The mixture A₂₀B₄ in a three-dimensional trap, with Gaussian forces

20 bosons A of mass 1 and four bosons B of mass 6 move in ℝ³, each with p²/2m + ½mx² (ħ = ω = 1). A pair at distance r has V = −0.2 exp(−r²) for AA, V = −0.6 exp(−r²) for AB and V = 0 for BB. E is the ground-state energy.

Bounds, including those on the pairs' levels, are rounded outwards (lower ones down, upper ones up). The gap and percentages come from the printed numbers.

The total mass is 20 + 24 = 44. Post's identity makes H − 3/2 a sum of pair terms ½wp² + ½kr² + V, with k = mm′/44 and w = (m + m′)²/(44mm′). Bazley's projection certifies their levels.
pair | number | k | w | √(wk) | first order | level ≥
AA | 190 | 1/44 | 1/11 | 0.04545 | 0.0682 − 0.0385 | 0.0120
AB | 80 | 3/22 | 49/264 | 0.15909 | 0.2386 − 0.1881 | −0.0069
BB | 6 | 9/11 | 1/11 | 0.2727 | 0.4091 + 0 | 0.4090
So E ≥ 1.5 + 190 × 0.0120 − 80 × 0.0069 + 6 × 0.4090 = 5.6820.

The internal kinetic energy of A₂₀ and B₄ can be reshared, since any normalized mix of pᵢ − P/N, pⱼ − P′/N′ and two species' relative momentum is conjugate to r, with P and P′ their total momenta. A share s from N bosons of total mass M gives like pairs w = 4s/M, and n unlike pairs √w = Σ√(s(N − 1)²/Mn) + √((M + M′)²/44MM′n). A gives 0.48 (was 5/11) to AA and 0.52 (was 6/11) to AB; B gives 0.75 (was 5/11) to AB and 0.25 (was 6/11) to BB (0.33 s to optimize).
pair | w, rounded down | √(wk) | first order | level ≥
AA | 0.48 × 1/5 ≥ 0.096000 | 0.04671 | 0.0701 − 0.0375 | 0.0158
AB | [√(0.52 × 361/1600) + √(0.75 × 3/640) + √(11/9600)]² ≥ 0.18980 | 0.16088 | 0.2413 − 0.1864 | −0.0019
BB | 0.25 × 1/6 ≥ 0.041666 | 0.18464 | 0.2770 + 0 | 0.2769
Now E ≥ 1.5 + 190 × 0.0158 − 80 × 0.0019 + 6 × 0.2769 = 6.0114.

From above take exp(−½Σar²), with a = 0.046 for AA, 0.26 for AB and 0.92 for BB. A pair has ⟨r²⟩ = (3/2)R and ⟨exp(−r²)⟩ = (1 + R)^(−3/2), where R is its resistance in a network of conductances a. Modes within A have stiffness 20 × 0.046 + 4 × 0.26 = 1.96 and within B have stiffness 20 × 0.26 + 4 × 0.92 = 8.88. Energies are rounded up.
pair | R | (3/4)a(1/m + 1/m′) | (3/4)kR | ⟨V⟩ | all such pairs
AA | 2/1.96 ≈ 1.0204 | 0.06900 | 0.01740 | −0.06964 | 3.18440
AB | (19/20)/1.96 + (3/4)/8.88 + 1/20.80 ≈ 0.61723 | 0.22750 | 0.06313 | −0.29173 | −0.08800
BB | 2/8.88 ≈ 0.22523 | 0.23000 | 0.13821 | 0 | 2.20926
With the centre of mass, E ≤ 6.8057.

So 6.0114 ≤ E ≤ 6.8057. The gap 0.7943 is 2.2% of the trial state's Σ|⟨V⟩| = 36.6, and resharing closed 29% of Post's. Gaussians of the unrounded widths overshoot the reshared levels by totals of 0.4788 for AA, 0.3142 for AB and 0.0003 for BB, leaving 0.0010 for the trial state's extra kinetic energy and rounding. Without the trap this state has internal energy −3.880 or less, so some of the atoms bind by themselves.

Changing only AB gives:
V for AB | A's share to AB | Post | reshared | upper
0.6 exp(−r²) | 0.17 | 36.146 | 39.714 | 42.824
−0.3 exp(−r²) | 0.43 | 16.602 | 17.192 | 17.850
−1.2 exp(−r²) | 0.64 | −20.998 | −19.419 | −18.511